Density-matrix bounds for H₂SiN⁻ as the orbital space grows

The model geometry is planar C2v, with these bond lengths in Å: Si–N 1.60; each Si–H 1.54. Angle: H1–Si–H2 101°. H(M) is the Coulomb Hamiltonian of 10 electrons in the 5 highest filled orbitals of restricted Hartree–Fock/cc-pVDZ and the first M − 5 of their MP2 natural virtual orbitals, with 7 inner orbitals (5 a₁, 1 b₁, 1 b₂) kept full. This finite model is defined by its integrals in double precision, and its lower bounds say nothing about the continuum.

Orbitals (C2v labels; main atomic weights; outer means beyond the valence shells):
1 (a₁): σ(Si–H); H 1s 43%, Si 3s 31%
2 (b₂): σ(Si–H); H 1s 56%, Si 3p 39%
3 (a₁): σ(Si–N); N 2p 69%, N 2s 11%
4 (b₂): on N; N 2p 79%, H 1s 15%
5 (b₁): π(Si–N); Si 3p 54%, N 2p 45%
6 (b₁): π*(Si–N); N 2p 54%, Si 3p 45%
7 (b₂): σ*(Si–H); Si 3p 45%, H 1s 17%, non-valence 22%
8 (a₁): σ*(Si–N, Si–H); Si 3s 40%, N 2p 18%, non-valence 18%
9 (a₁): σ*(Si–N, Si–H); Si 3p 30%, H 1s 25%, non-valence 35%
10 (a₁), 11 (b₁): outer

E(M) is its lowest singlet eigenvalue, in millihartree (mEh) from the Hartree–Fock determinant Φ, at −344.4260 hartree. How tight are the lower bounds at M = 6, 7, 8, 9, 10 and 11, and does a bound for one space hold in the next?

Energy bounds are rounded outwards (lower ones down, upper ones up), and the tabulated MP2, CCSD and CCSD(T) energies towards E. The gaps and percentages that follow come from the printed numbers, and are rounded up where marked ≤.

⟨H⟩ is linear in the one- and two-electron density matrices (the moments), so its minimum under conditions that every state obeys is a lower bound, here certified in interval arithmetic. The minimizing moments are called the optimum. With annihilators a, occupations n = a†a and their total N, ⟨B†B⟩ ≥ 0 for any linear combination B of monomials aa (D), a†a† (Q) or a†a (G). For aaa (T1) or a†aa (T2), the three-electron terms cancel in ⟨B†B + BB†⟩ ≥ 0. The moments are spin-invariant, and obey the sum rules ⟨X(N − 10)⟩ = ⟨XS_z⟩ = 0 for X = 1 or a†a.

The MP2 occupations of orbitals 6 to 11 are 0.073, 0.042, 0.038, 0.011, 0.0082, 0.0076. Full CI gives the trial states Ψ, which are numerically exact.
M | determinants | totally symmetric singlet functions | distinct moments | E ≤
6 | C(6,5)² = 36 | 9 | 120 | −31.7305
7 | C(7,5)² = 441 | 60 | 209 | −63.265
8 | C(8,5)² = 3,136 | 326 | 337 | −99.801
9 | C(9,5)² = 15,876 | 1,408 | 534 | −113.016
10 | C(10,5)² = 63,504 | 5,072 | 821 | −120.304
11 | C(11,5)² = 213,444 | 15,548 | 1,111 | −128.13

Lower bounds, each with its gap over the correlation energy −E(M) and its seconds (– was not run):
M | DQ | DQG | DQG+T1 | DQG+T1+T2
6 | −31.7306 (≤ 0.00032%, 0.06) | −31.7306 (≤ 0.00032%, 0.1) | −31.7306 (≤ 0.00032%, 0.2) | −31.7306 (≤ 0.00032%, 0.5)
7 | −217.7 (244%, 0.1) | −65.88 (4.1%, 0.2) | −64.983 (2.7%, 0.4) | −63.525 (0.41%, 1.2)
8 | −613 (514%, 0.2) | −108.05 (8.3%, 0.3) | −104.89 (5.1%, 0.7) | −100.343 (0.54%, 3.6)
9 | −877 (676%, 0.3) | −130.12 (15%, 0.6) | −120.77 (6.9%, 1.4) | −113.762 (0.66%, 8.0)
10 | −1536 (1177%, 0.6) | −143.4 (19%, 1.0) | −130.03 (8.1%, 3.3) | −121.163 (0.71%, 25)
11 | −1634 (1175%, 1.2) | −155.9 (22%, 1.9) | −141.24 (10%, 5.1) | –
At M = 6 there are only two holes, for which Q is exact.

At M = 7 (moments are uncertified), the DQG optimum violates T1, for example on orbitals 4 [on N], 5 [π(Si–N)], 6 [π*(Si–N)] and 7 [σ*(Si–H)]. Take B₁ = a₆↓a₆↑a₄↑, B₂ = a₆↑a₅↓a₄↑ and B₃ = a₇↑a₆↑a₅↓ (braces are anticommutators).
rounded mean of | Ψ | DQG
{B₁†, B₁} = n₄↑n₆↑n₆↓ + (1−n₄↑)(1−n₆↑)(1−n₆↓) = 1 − n₄↑ − n₆↑ − n₆↓ + n₄↑n₆↑ + n₄↑n₆↓ + n₆↑n₆↓ | 0.0457 | 0.0502
{B₂†, B₂} = n₄↑n₅↓n₆↑ + (1−n₄↑)(1−n₅↓)(1−n₆↑) | 0.0145 | 0.0145
{B₃†, B₃} = n₅↓n₆↑n₇↑ + (1−n₅↓)(1−n₆↑)(1−n₇↑) | 0.0076 | 0.0065
{B₁†, B₂} = −[n₄↑n₆↑ − (1−n₄↑)(1−n₆↑)]a†₆↓a₅↓ = (1 − n₄↑ − n₆↑)a†₆↓a₅↓ | 0.0103 | 0.0123
{B₁†, B₃} = [n₆↑ + (1−n₆↑)]a†₄↑a†₆↓a₇↑a₅↓ = a†₄↑a†₆↓a₇↑a₅↓ | 0.0141 | 0.0164
{B₂†, B₃} = [n₅↓n₆↑ − (1−n₅↓)(1−n₆↑)]a†₄↑a₇↑ = −(1 − n₅↓ − n₆↑)a†₄↑a₇↑ | −0.0009 | −0.0017
For B = B₁ − B₂ − 2B₃, the last column gives ⟨B†B + BB†⟩ = 0.0502 + 0.0145 + 4×0.0065 − 2×0.0123 − 4×0.0164 − 4×0.0017 = −0.0063, against 0.0100 in Ψ. Alone, this 3×3 block gives E ≥ −65.84, closing 1.5% of the gap.

At M = 7, the DQG optimum violates T2, for example on orbitals 4 [on N], 5 [π(Si–N)] and 7 [σ*(Si–H)]. Take B₁ = a†₅↓a₅↑a₄↑ and B₂ = a†₇↓a₇↑a₄↑.
rounded mean of | Ψ | DQG
{B₁†, B₁} = n₄↑n₅↑(1−n₅↓) + (1−n₄↑)(1−n₅↑)n₅↓ = n₅↓ + n₄↑n₅↑ − n₄↑n₅↓ − n₅↑n₅↓ | 0.0078 | 0.0060
{B₂†, B₂} = n₄↑n₇↑(1−n₇↓) + (1−n₄↑)(1−n₇↑)n₇↓ | 0.0011 | 0.0004
{B₁†, B₂} = [n₄↑ + (1−n₄↑)]a†₅↑a†₇↓a₇↑a₅↓ = a†₅↑a†₇↓a₇↑a₅↓ | 0.0022 | 0.0035
In the last column the cross term's size exceeds the Cauchy–Schwarz limit √(0.0060×0.0004) = 0.0015. For B = B₁ − 2B₂, ⟨B†B + BB†⟩ = 0.0060 + 4×0.0004 − 4×0.0035 = −0.0064, against 0.0034 in Ψ. Alone, this 2×2 block gives E ≥ −65.82, closing 2.3% of the gap.

At M = 8, the DQG optimum violates T1, for example on orbitals 3 [σ(Si–N)], 4 [on N] and 7 [σ*(Si–H)]. For B = a₇↑a₄↑a₃↑, {B†, B} = n₃↑n₄↑n₇↑ + (1−n₃↑)(1−n₄↑)(1−n₇↑) = 1 − n₃↑ − n₄↑ − n₇↑ + n₃↑n₄↑ + n₃↑n₇↑ + n₄↑n₇↑ has the mean 0.0017 in Ψ, but −0.0014 in that optimum. Alone, this inequality gives E ≥ −107.97, closing 1.0% of the gap.

At M = 8, the DQG optimum violates T2, for example on orbitals 4 [on N], 7 [σ*(Si–H)] and 8 [σ*(Si–N, Si–H)]. For B = a†₈↑a₇↑a₄↑, {B†, B} = n₄↑n₇↑(1−n₈↑) + (1−n₄↑)(1−n₇↑)n₈↑ = n₈↑ + n₄↑n₇↑ − n₄↑n₈↑ − n₇↑n₈↑ has the mean 0.003 in Ψ, but −0.002 in that optimum. Alone, this inequality gives E ≥ −107.87, closing 2.2% of the gap.

The best bounds enclose the fall in E at each step. The last two columns name the first trial state that lies below the smaller space's lower bound.
step | at least | at most | undercuts DQG | undercuts DQ
6 → 7 | −31.7306 − (−63.265) = 31.5344 | −31.7305 − (−63.525) = 31.7945 | M = 7 | M = 7
7 → 8 | −63.525 − (−99.801) = 36.276 | −63.265 − (−100.343) = 37.078 | M = 8 | none here
8 → 9 | −100.343 − (−113.016) = 12.673 | −99.801 − (−113.762) = 13.961 | M = 9 | none here
9 → 10 | −113.762 − (−120.304) = 6.542 | −113.016 − (−121.163) = 8.147 | none here | none here
10 → 11 | −121.163 − (−128.13) = 6.967 | −120.304 − (−141.24) = 20.936 | none here | none here
So a bound does not carry over: the best one for M = 6, 7, 8, 9 or 10 is provably false in the next space.

Floating-point approximations, and the side of E(M) on which the bounds put them:
M | MP2 | CCSD | CCSD(T)
6 | −17.4 above | −31.7306 undecided | −31.7306 undecided
7 | −50.2 above | −62.38 above | −62.74 above
8 | −94.1 above | −97.7 above | −98.74 above
9 | −104.3 above | −110.7 above | −111.80 above
10 | −111.2 above | −117.7 above | −118.98 above
11 | −117.7 above | −125.1 above | −126.74 above
With all 30 virtual orbitals, MP2 gives −229.0.